Delsarte–Yudin bounds for 64 particles on the sphere S⁵ with the Yukawa repulsion exp(−4r)/r

N = 64 classical particles lie on the unit sphere in ℝ⁶, and r is the chord between two. The energy E sums exp(−4r)/r over all 2016 pairs, and E₀ is its minimum.

Bounds are rounded outwards (lower ones down, upper ones up). Gaps come from the printed bounds, and shares of the gap are rounded so that they add up.

Write exp(−4r)/r as f(t), with t = x·y = 1 − r²/2. The zonal polynomials of S⁵ are P₁ = t, P₂ = (6t² − 1)/5, P₃ = (8t³ − 3t)/5, P₄ = (80t⁴ − 48t² + 3)/35, P₅ = (24t⁵ − 20t³ + 3t)/7, P₆ = (112t⁶ − 120t⁴ + 30t² − 1)/21, … By the addition theorem, each structure factor S_k = 1 + (1/32) Σ_pairs P_k(t) is a sum of squares. For h = Σ c_k P_k,
E = 2048 c₀ − 32 h(1) + Σ_pairs (f − h) + 32 Σ_(k≥1) c_k S_k,
so E₀ ≥ 2048 c₀ − 32 h(1) if h ≤ f and c₁, c₂, … ≥ 0.

Where should h touch f? The uniform moments are ⟨t^j⟩ = 0, 1/6, 0, 1/16, 0, 1/32, … If S₁ to S_m vanished, a particle's 63 partners would have Σ t^j = 64⟨t^j⟩ − 1 = −1, 29/3, −1, 3, −1, 1, … up to j = m. Rule m, the Gauss or Radau quadrature for these sums, puts w partners at each root t of a polynomial. As f's derivatives are nonnegative, its Hermite interpolant there is an h ≤ f. Each has c_k ≥ 0, and proves E₀ ≥ 32 Σ w f. The last column is the rule's own 1 + Σ w P_(m+1)(t), which no real configuration can make negative. All entries are calculated from the unrounded t and w.
m | polynomial | t (w) | f(t) | lower bound | S_(m+1)
1 | 63t + 1 | −0.016 (63) | 0.002344 | 4.72 | −12
2 | (t + 1)(93t − 13) | −1 (8.6), 0.140 (54.4) | 0.0001677, 0.004014 | 7.03 | −12
3 | 171t² + 15t − 26 | −0.436 (29.25), 0.349 (33.75) | 0.0006708, 0.009112 | 10.46 | −3.3
4 | (t + 1)(104t² − 11t − 13) | −1 (1.93), −0.305 (33.74), 0.410 (27.32) | 0.0001677, 0.0009676, 0.01196 | 11.512 | −2.4
5 | 296t³ + 120t² − 81t − 15 | −0.694 (8.79), −0.162 (31.57), 0.451 (22.65) | 0.0003444, 0.001475, 0.01442 | 12.039 | 0.94
At m = 6 the rule needs w = −3.7 at t = −1. Rule 5 has S₇ = 3.4, S₈ = 1.0, S₉ = −0.83, S₁₀ = 1.1, S₁₁ = 1.5.

For an explicit h of degree 5, round the nodes to −0.7, −0.7, −0.15, −0.15, 0.45, 0.45 (doubled where h is tangent). Calculated unrounded and shown to 6 decimals, f's divided differences are
order 0: 0.00034, 0.00034, 0.00153, 0.00153, 0.014366, 0.014366
order 1: 0.000837, 0.002163, 0.004699, 0.021394, 0.06785
order 2: 0.002412, 0.004611, 0.027824, 0.077426
order 3: 0.003997, 0.020186, 0.08267
order 4: 0.014077, 0.054334
order 5: 0.035006
h = 0.00034 + 0.000837(t + 0.7) + 0.002412(t + 0.7)² + 0.003997(t + 0.7)²(t + 0.15) + 0.014077(t + 0.7)²(t + 0.15)² + 0.035006(t + 0.7)²(t + 0.15)²(t − 0.45)
= 0.002383 + 0.007099t + 0.013294t² + 0.033792t³ + 0.057834t⁴ + 0.035006t⁵
= 0.008213 + 0.026334 P₁ + 0.039996 P₂ + 0.039352 P₃ + 0.025303 P₄ + 0.01021 P₅.
Here f − h = (t + 0.7)²(t + 0.15)²(t − 0.45)² f⁽⁶⁾(ξ)/720 ≥ 0, h(1) = 0.149408 and E₀ ≥ 12.03.

Rule 5 violates S₉ ≥ 0. Linear programs go further, with h ≤ f proved in interval arithmetic.
degree | k > 5 held at S_k ≈ 0 | nearest shells t (w) with w ≥ 0.01, uncertified | lower bound | next S_k ≤ −0.002 (k ≤ 20) | seconds
9 | 9 | −0.413 (9.76), −0.105 (25.73), 0.457 (21.83) | 12.086 | – | 0.06

The best of 1000 numerical descents has, numerically, 9 kinds of site, with t from −1 to 0.586. Its verified energy gives 12.086 ≤ E₀ ≤ 12.256. Relative to the upper bound, the gap is 61% at degree 1, 43% at 2, 15% at 3, 6.1% at 4, 1.8% at 5 and 1.4% at 9.

Of the remaining gap of 0.170, Σ (f − h) supplies 62.5% (all shares are uncertified, and from unrounded values). Here the trial's pairs are assigned to the relaxed optimum's nearest shell in t:
r | partners, relaxed | partners, trial | share of gap
1.042 | 21.8 | 22.38 | 43.8%
1.487 | 25.7 | 24.38 | 10.0%
1.681 | 9.76 | 10.38 | 1.0%
1.869 | 5.68 | 5.88 | 7.7%
The S_k supply 37.5%. Forbidding P_k at degree 9 adds the last column to the relative gap. A 0 means zero within the solvers' tolerance.
k | c_k | relaxed S_k | trial S_k | share of gap | loss
1 | 0.0265 | 0 | 1.2×10⁻⁵ | under 0.1% | 90%
2 | 0.0404 | 0 | 0.0022 | 1.6% | 56%
3 | 0.0400 | 0 | 0.00037 | 0.3% | 37%
4 | 0.0258 | 0 | 0.033 | 16.1% | 12%
5 | 0.0109 | 0 | 0.021 | 4.4% | 4.1%
6 | 0 | 1.2 | 1.5 | 0% | 0
7 | 0 | 2.9 | 2.4 | 0% | 0
8 | 0 | 1.0 | 0.77 | 0% | 0
9 | 0.00205 | 0 | 0.39 | 15.1% | 0.38%

No slack term can exceed the gap, so a ground state has every r ≥ 0.5 (by interval bounds on the last f − h; the trial's least is 0.910) and S₁ ≤ 0.170/(32c₁) ≤ 0.21, or |Σx| ≤ 3.7.